Closed-form bounds for a C₂₃H₁₅ radical with five hexagons in the Hubbard model

The molecule is C₂₃H₁₅, with the SMILES [CH2]c1ccccc1-c1ccc2ccc3cccc4ccc1c2c34. Its 23 carbons, numbered in that order, have one π orbital each, and the 27 bonds are 1–2–…–23, 2–7, 8–21, 11–22, 14–23 and 18–23. The Hamiltonian is H = −t Σ hᵢⱼ + U Σ nᵢ↑nᵢ↓, where hᵢⱼ = Σσ (c†ᵢσ cⱼσ + h.c.) hops along a bond. Here t = 1 and U = 1, so energies are in units of t.

We bracket E₀, the lowest energy of this finite lattice model with 23 π electrons, from the bond graph and its spectrum. Working figures are rounded, while bounds come from interval arithmetic.

Bounds are rounded outwards (lower ones down, upper ones up), and working figures to the nearest. Gaps and percentages come from the printed bounds, and a percentage after “at least” is rounded down.

The graph is bipartite, with the 12 atoms 1, 3, 5, 7, 9, 11, 13, 15, 17, 19, 21 and 23 on one sublattice and 11 on the other, so by Lieb's theorem the ground state has spin 1/2. Its adjacency matrix A has one zero eigenvalue, and the others are ±x, where y = x² solves y¹¹ − 27y¹⁰ + 311y⁹ − … − 315 = 0. So x = 2.5661, 2.2649, 1.9590, 1.8019, 1.4443, 1.2885, 1.2470, 1 (twice), 0.8377 and 0.4450. Dropping the repulsion gives E₀ ≥ −2Σx ≥ −31.709.

At half filling the repulsion equals 0.5Σ(nᵢ − 1)². Shared equally among each atom's bonds, it leaves 27 dimers, whose lowest states are singlets at w/2 − √(w²/4 + 4), with w the mean of 1/degree over the two ends.

degrees | bonds | w | energy ≥
1 and 3 | 1 | 2/3 | −1.6943
2 and 2 | 8 | 1/2 | −1.7656
2 and 3 | 10 | 5/12 | −1.8025
3 and 3 | 8 | 1/3 | −1.8403

These add up to −48.5665, worse than dropping the repulsion. Give each atom all of its repulsion and half of each hop. Its d neighbours act as one orbital with hopping √d/2, so that star's lowest energy is 0.25 − √(0.0625 + d). With one of degree 1, 13 of degree 2 and nine of degree 3, E₀ ≥ −0.7808 − 13×1.1862 − 9×1.5000 = −29.7014.

Langer and Mattis's bound splits H − 5.75 by spin, into two copies of Tσ + 0.25Σsᵢ(nᵢσ − ½), where Tσ is one spin's hopping and sᵢ = 2nᵢ,−σ − 1 = ±1 is conserved. With s the diagonal matrix of those signs, each is at least −½tr√(A² + 0.0625 − 0.25(As + sA)). Changing sign on one sublattice reverses only the last term, so by concavity it can be dropped:
E₀ ≥ 5.75 − tr√(A² + 0.0625) ≈ 5.75 − 2(2.5782 + 2.2787 + 1.9749 + 1.8192 + 1.4658 + 1.3125 + 1.2718 + 2×1.0308 + 0.8742 + 0.5104) − 0.25 = −26.7946, and the certified bound is E₀ ≥ −26.795.

For upper bounds, let the two spins fill the negative levels of −A with opposite staggered potentials ±Δ. At Δ = 0.05, with ω = √(x² + Δ²), each eigenvalue ±x contributes −x²/ω to the hopping energy and Δ/ω to the total staggered moment.

x | eigenvalues | ω | x²/ω | Δ/ω
2.5661 | 2 | 2.5666 | 2.5656 | 0.0195
2.2649 | 2 | 2.2655 | 2.2643 | 0.0221
1.9590 | 2 | 1.9596 | 1.9584 | 0.0255
1.8019 | 2 | 1.8026 | 1.8012 | 0.0277
1.4443 | 2 | 1.4452 | 1.4434 | 0.0346
1.2885 | 2 | 1.2895 | 1.2875 | 0.0388
1.2470 | 2 | 1.2480 | 1.2460 | 0.0401
1.0000 | 4 | 1.0012 | 0.9988 | 0.0499
0.8377 | 2 | 0.8392 | 0.8362 | 0.0596
0.4450 | 2 | 0.4478 | 0.4422 | 0.1117
0.0000 | 1 | 0.0500 | 0.0000 | 1.0000

The hopping energy is −31.6848, and the moment per atom is m = 0.08517. Each atom's double occupancy is (1 − mᵢ²)/4, and uneven moments only lower the total, so this spin-density wave's repulsion is at most 5.75(1 − m²) ≈ 5.7083, and E₀ ≤ −25.976. A self-consistent unrestricted determinant reaches −26.043, with |n↑ − n↓| = 0.61 (1), 0.15 (3), 0.13 (5, 7), 0.06 (2), 0.04 (4, 6), 0.03 (9, 11, 13, 15, 17, 19, 21), 0.02 (8), 0.01 (10, 12, 14, 16, 18, 20, 22) and 0.002 (23) on the atoms in brackets.

A product of singlets puts the six-electron ground state on the hexagons {2, 3, 4, 5, 6, 7}, {8, 9, 10, 11, 21, 22} and {14, 15, 16, 17, 18, 23} (at most −6.6011 each) and the two-electron one on 12–13 and 19–20 (0.5 − √4.25 = −1.5616 each), and leaves one electron on atom 1. The other seven bonds average to zero, so E₀ ≤ −22.926.

With the unrestricted determinant, −26.795 ≤ E₀ ≤ −26.043, a gap of 2.9% of that state's binding energy from separate atoms. A matrix-product state of bond dimension 200 reaches −26.357, so at least 41% of that gap is on the upper side. Redoing the closed-form constructions at other U gives:

U | E₀ ≥ | ≤ spin-density wave | ≤ product of singlets | gap to the best of these
0.5 | −29.108 | −28.839 | −25.356 | 0.93%
2 | −22.922 | −20.327 | −18.700 | 13%
4 | −17.408 | −12.362 | −12.662 | 37%
8 | −11.318 | −6.588 | −7.088 | 60%
16 | −6.386 | −3.353 | −3.673 | 74%